Cutting a C₂₀H₁₂ hydrocarbon with one pentagon, three hexagons and one heptagon into fragments: lower bounds in the Hubbard model

The molecule is C₂₀H₁₂, with the SMILES C1=CC=C2C3=C4C(=CC3=C1)C=CC=C4C1=CC=CC=C21. Its 20 carbons, numbered in that order, have one π orbital each, and the 24 bonds are 1–2–…–10, 11–12–…–20, 1–10, 4–20, 5–9, 6–14, 7–11 and 15–20. The Hamiltonian is H = −t Σ hᵢⱼ + U Σ nᵢ↑nᵢ↓, where hᵢⱼ = Σσ (c†ᵢσ cⱼσ + h.c.) hops along a bond. Here t = 1 and U = 4, so energies are in units of t.

We bound E₀, the lowest energy of this finite lattice model with 20 π electrons, using interacting pieces of at most seven atoms.

Bounds are rounded outwards (lower ones down, upper ones up), unless marked “about”. Gaps and percentages come from the printed numbers.

From above, the best determinant found, which breaks spin symmetry with |n↑ − n↓| up to 0.77, gives −10.713 and a matrix-product state of bond dimension 300 gives E₀ ≤ −13.131, with a hopping energy of −22.6. For a lower bound, put xᵢ = nᵢ − 1 and qᵢ = xᵢ²/2. Since Σxᵢ = 0, the on-site terms equal 4Σqᵢ, and any multiple μΣxᵢ can be subtracted. If H is cut into pieces, E₀ is at least the sum of their lowest eigenvalues, each taken over all electron numbers N and spins S (Anderson's bound).

Start with the bonds. Each term is shared equally among those of the 24 pieces that contain it. Here μ = 0. Like pieces share a row.

piece | how many | N, S | energy ≥
−h₁₂ + 2(q₁ + q₂) | 8 | 2, 0 | −1.2361
−h₃₄ + 2q₃ + (4/3)q₄ | 8 | 2, 0 | −1.3334
−h₄₅ + (4/3)(q₄ + q₅) | 8 | 2, 0 | −1.4416

So E₀ ≥ −8×1.2361 − 8×1.3334 − 8×1.4416 = −32.0888. The pieces' ground states disagree: ⟨q₄⟩ is 0.154 in {3, 4} but 0.171 in {4, 20} (the trial state has 0.132). Moving a little of a term to the piece where it contributes the higher energy raises the sum.

The next table tunes the shares, then adds a free-electron piece that spans the whole graph (its minimum is −Σ|one-electron levels|), and then lets overlapping pieces trade terms Sᵢ·Sⱼ, xᵢxⱼ and longer hops that cancel in the sum. Each entry has its own tuned μ.

pieces | how many | atoms in each | equal | tuned | free piece | trades | gap/hopping energy | seconds
bonds | 24 | 2 | −32.09 | −32.01 | −23.49 | −23.49 | 46% | 2.2
stars (an atom and its neighbours) | 20 | 3–4 | −18.92 | −16.47 | −16.47 | −16.37 | 14% | 3.5
connected triples | 36 | 3 | −21.06 | −19.29 | −18.56 | −18.47 | 24% | 9.8
pentagons, hexagons and heptagons | 5 | 5–7 | −16.61 | −16.39 | −16.21 | −16.14 | 13% | 41
connected sets of four | 64 | 4 | −20.96 | −16.07 | −16.07 | −15.48 | 10% | 120
bonds with all their neighbours | 24 | 4–6 | −18.50 | −15.64 | −15.64 | −14.80 | 7.4% | 72

For the bonds with all their neighbours, the three steps remove 53%, 0% and 16% of the equal shares' gap. The connected sets of four end above the pentagons, hexagons and heptagons, although the latter have up to seven atoms. Without the free piece, the tuned bonds do worse than simply dropping U, which gives about −28.02.

Here is a whole certificate on the pentagons, hexagons and heptagons, with the shares from the column “free piece” rounded. Here μ = 0.1. A piece's slack is its mean in the trial state less its bound.

piece | copies | N, S | energy ≥ | slack
−(h₁₂ + h₁,₁₀ + h₂₃) − 0.8h₃₄ − 0.4(h₄₅ + h₅₉) − 0.9h₉,₁₀ + 4(q₁ + q₂ + q₃ + q₁₀) + 2.1q₄ + 0.2q₅ + 2q₉ − 0.1(x₁ + x₂ + x₃ + x₄ + x₉ + x₁₀) + 0.1x₅ | 1 | 6, 0 | −3.312 | 0.406
−0.5(h₄₅ + h₆,₁₄) − 0.6(h₄,₂₀ + h₁₄,₁₅) − 0.4(h₅₆ + h₁₅,₂₀) + 1.9q₄ + 2.2(q₅ + q₂₀) + 1.6q₆ + 2.6q₁₄ + 1.7q₁₅ − 0.1x₆ | 1 | 6, 0 | −1.850 | 0.824
−0.6(h₅₆ + h₅₉ + h₆₇) − 0.9(h₇₈ + h₈₉) + 1.6q₅ + 2.4q₆ + 1.9q₇ + 4q₈ + 2q₉ − 0.2x₅ + 0.1x₆ − 0.1(x₇ + x₈) | 1 | 6, 0 | −2.220 | 0.613
−0.3h₆₇ − 0.2h₆,₁₄ − (h₇,₁₁ + h₁₁,₁₂ + h₁₂,₁₃) − 0.7h₁₃,₁₄ + 2.1q₇ + 4(q₁₁ + q₁₂ + q₁₃) + 1.4q₁₄ − 0.1(x₆ + x₁₁ + x₁₂ + x₁₃ + x₁₄) | 1 | 6, 0 | −2.761 | 0.311
−0.9h₁₅,₁₆ − 0.4h₁₅,₂₀ − (h₁₆,₁₇ + h₁₇,₁₈ + h₁₈,₁₉) − 0.8h₁₉,₂₀ + 2.3q₁₅ + 4(q₁₆ + q₁₇ + q₁₈ + q₁₉) + 1.8q₂₀ − 0.1(x₁₅ + x₁₆ + x₁₇ + x₁₈ + x₁₉ + x₂₀) | 1 | 6, 0 | −3.200 | 0.317
−0.2(h₃₄ + h₁₅,₂₀ + h₁₉,₂₀) − 0.1(h₄₅ + h₆₇ + h₇₈ + h₈₉ + h₉,₁₀ + h₁₅,₁₆) − 0.4(h₄,₂₀ + h₁₄,₁₅) − 0.3(h₆,₁₄ + h₁₃,₁₄) | 1 | free | −3.074 | 0.815

So E₀ ≥ −3.312 − 1.850 − 2.220 − 2.761 − 3.200 − 3.074 = −16.417. The slacks add up to 3.286, which is this certificate's gap, and 25% of that lies in the piece on {4, 5, 6, 14, 15, 20}. The best entry in the table of all the cuts gives −14.80 ≤ E₀ ≤ −13.131.